A lower bound from overlapping impurity models for an 11-site piece of the triangular lattice in the Hubbard model

The sites, with one orbital each, lie on a triangular grid:

             1
   2   3   4   5   6   7
 8   9          10  11

The 16 nearest-neighbour bonds are 2–3–4–5–6–7, 8–9, 10–11, 1–4, 1–5, 2–8, 2–9, 3–9, 5–10, 6–10, 6–11 and 7–11. The Hamiltonian is H = −t Σ hᵢⱼ + U Σ nᵢ↑nᵢ↓, where hᵢⱼ = Σσ (c†ᵢσ cⱼσ + h.c.) hops along a bond. Here t = 1 and U = 4, so energies are in units of t.

We bound E₀, the lowest energy of this finite lattice model with nine electrons, by writing H as small impurity models plus free electrons.

Bounds are rounded outwards (lower ones down, upper ones up). Gaps and their percentages come from the printed numbers.

The one-electron levels are −3.126, −2.647, −1.810, −0.366, 0, 0.688, 1 (twice), 1.537, 1.724 and 2, so nine free electrons leave an open shell, with one in the orbital at 0. The best determinant found gives −9.422 and a Lanczos vector of spin 1/2 over 152,460 determinants gives E₀ ≤ −10.784. The difference, 1.362, serves as the correlation energy.

Let P be the spin-summed density matrix of free electrons at a temperature τ. For τ = 1, the best of seven tried for single sites, the chemical potential is −0.40 and the occupations, each rounded from its full value, are 1.88, 1.81, 1.61, 0.98, 0.80, 0.50, 0.40 (×2), 0.25, 0.21 and 0.17. In P, site i is tied to just one other orbital, its bath fᵢ ∝ Σ Pᵢⱼcⱼ over j ≠ i. Since 4n↑n↓ = 2(n − 1)² + 2(n − 1), we take from H, for each site, the two-orbital piece 2(nᵢ − 1)² − vΣσ(c†ᵢσfᵢσ + h.c.) + a(nᵢ − 1) + b(Σσ f†ᵢσfᵢσ − 1), with fᵢ normalized. What remains has no interaction, and the lowest energies of all the parts add up to a lower bound, although the fᵢ overlap. A piece's lowest energy is taken over all electron numbers. Below, fᵢ is row i of 100P, rounded and without its smallest entries, for the first of the equivalent sites; v, a and b are tuned; and the slack is the piece's mean in the symmetry-averaged trial state less its bound.

sites | fᵢ ∝ | v | a | b | energy ≥ | slack
1 | 40c₄ + 38c₅ − 4c₁₁ − 2c₂ − 2c₇ − 2c₉ | 0.5 | 0.7 | −0.17 | −0.4638 | 0.153
2, 9 | 41c₉ + 38c₈ + 36c₃ − 2c₁ − 2c₅ | 0.61 | 1.07 | −0.37 | −0.7471 | 0.125
3 | 36c₂ + 36c₉ + 35c₄ − 2c₆ − 2c₁₀ | 0.51 | 0.54 | −0.4 | −0.4879 | 0.222
4 | 40c₁ + 36c₅ + 35c₃ − 4c₈ − 4c₁₁ − 2c₇ | 0.64 | 0.71 | −0.2 | −0.6884 | 0.176
5 | 38c₁ + 36c₄ + 34c₁₀ + 32c₆ − 4c₇ − 2c₂ − 2c₉ | 0.71 | 0.65 | −0.3 | −0.8102 | 0.199
6 | 37c₁₀ + 37c₁₁ + 36c₇ + 32c₅ − 2c₃ | 0.73 | 1.11 | −0.26 | −0.9308 | 0.155
7 | 38c₁₁ + 36c₆ − 4c₅ − 2c₁ − 2c₄ | 0.42 | 0.64 | −0.3 | −0.3589 | 0.146
8 | 38c₂ + 38c₉ − 4c₄ | 0.5 | 0.73 | −0.42 | −0.5057 | 0.164
10 | 37c₆ + 34c₅ + 34c₁₁ − 2c₃ | 0.58 | 0.65 | −0.53 | −0.6378 | 0.174
11 | 38c₇ + 37c₆ + 34c₁₀ − 4c₁ − 4c₄ | 0.54 | 0.77 | −0.5 | −0.5922 | 0.138

The 11 pieces add up to at least −6.9699. H's one-body matrix less theirs has eigenvalues e = −0.945, −0.765, −0.681 (twice), −0.678, −0.672, −0.643, −0.408, −0.090, 0.300 and 0.443, and the remainder is Σ e(n − 1) over those orbitals, plus (U/2)(9 − 11) = −4. With 9 electrons Σ e(n − 1) is at least −2.003, so E₀ ≥ −4 − 2.003 − 6.9699 = −12.9729. The 11 pieces' slacks add up to 1.777, which is 81% of the 2.1889 between this and the upper bound.

With P unrounded, τ sets how far the baths reach. A piece can also be a bond with its baths (orthogonalized to it and each other), any one-body terms and tuned shares of U. Each bound is found and verified in about 0.2 s for sites and 1.6 s for bonds, and gaps are shares of the correlation energy.

τ | neighbours' share of Σ Pᵢⱼ², i ≠ j | E₀ ≥ from 11 sites | gap | E₀ ≥ from 16 bonds | gap
0.1 | 89% | −13.242 | 180% | −11.914 | 83%
0.2 | 91% | −13.072 | 168% | −11.821 | 76%
0.3 | 94% | −13.002 | 163% | −11.794 | 74%
0.5 | 97% | −13.010 | 163% | −11.757 | 71%
0.7 | 99% | −12.966 | 160% | −11.690 | 67%
1 | 99% | −12.933 | 158% | −11.612 | 61%
2 | 99.9% | −13.013 | 164% | −11.595 | 60%

Without baths, the bounds and gaps are −15.892 (375%) for sites, −14.399 (265%) for bonds, −13.000 (163%) for triples and −11.747 (71%) for connected sets of four. At best, −11.595 ≤ E₀ ≤ −10.784. At other U, the best of those temperatures give:

U | best determinant | E₀ ≤ | τ | E₀ ≥ from sites | gap | τ | E₀ ≥ from bonds | gap
0.5 | −14.9731 | −15.0065 | 0.2 | −15.2385 | 695% | 0.2 | −15.1069 | 301%
1 | −14.057 | −14.190 | 0.2 | −14.660 | 353% | 0.2 | −14.408 | 164%
2 | −12.274 | −12.784 | 0.2 | −13.841 | 207% | 1 | −13.252 | 92%
8 | −6.508 | −8.725 | 2 | −11.945 | 145% | 2 | −9.996 | 57%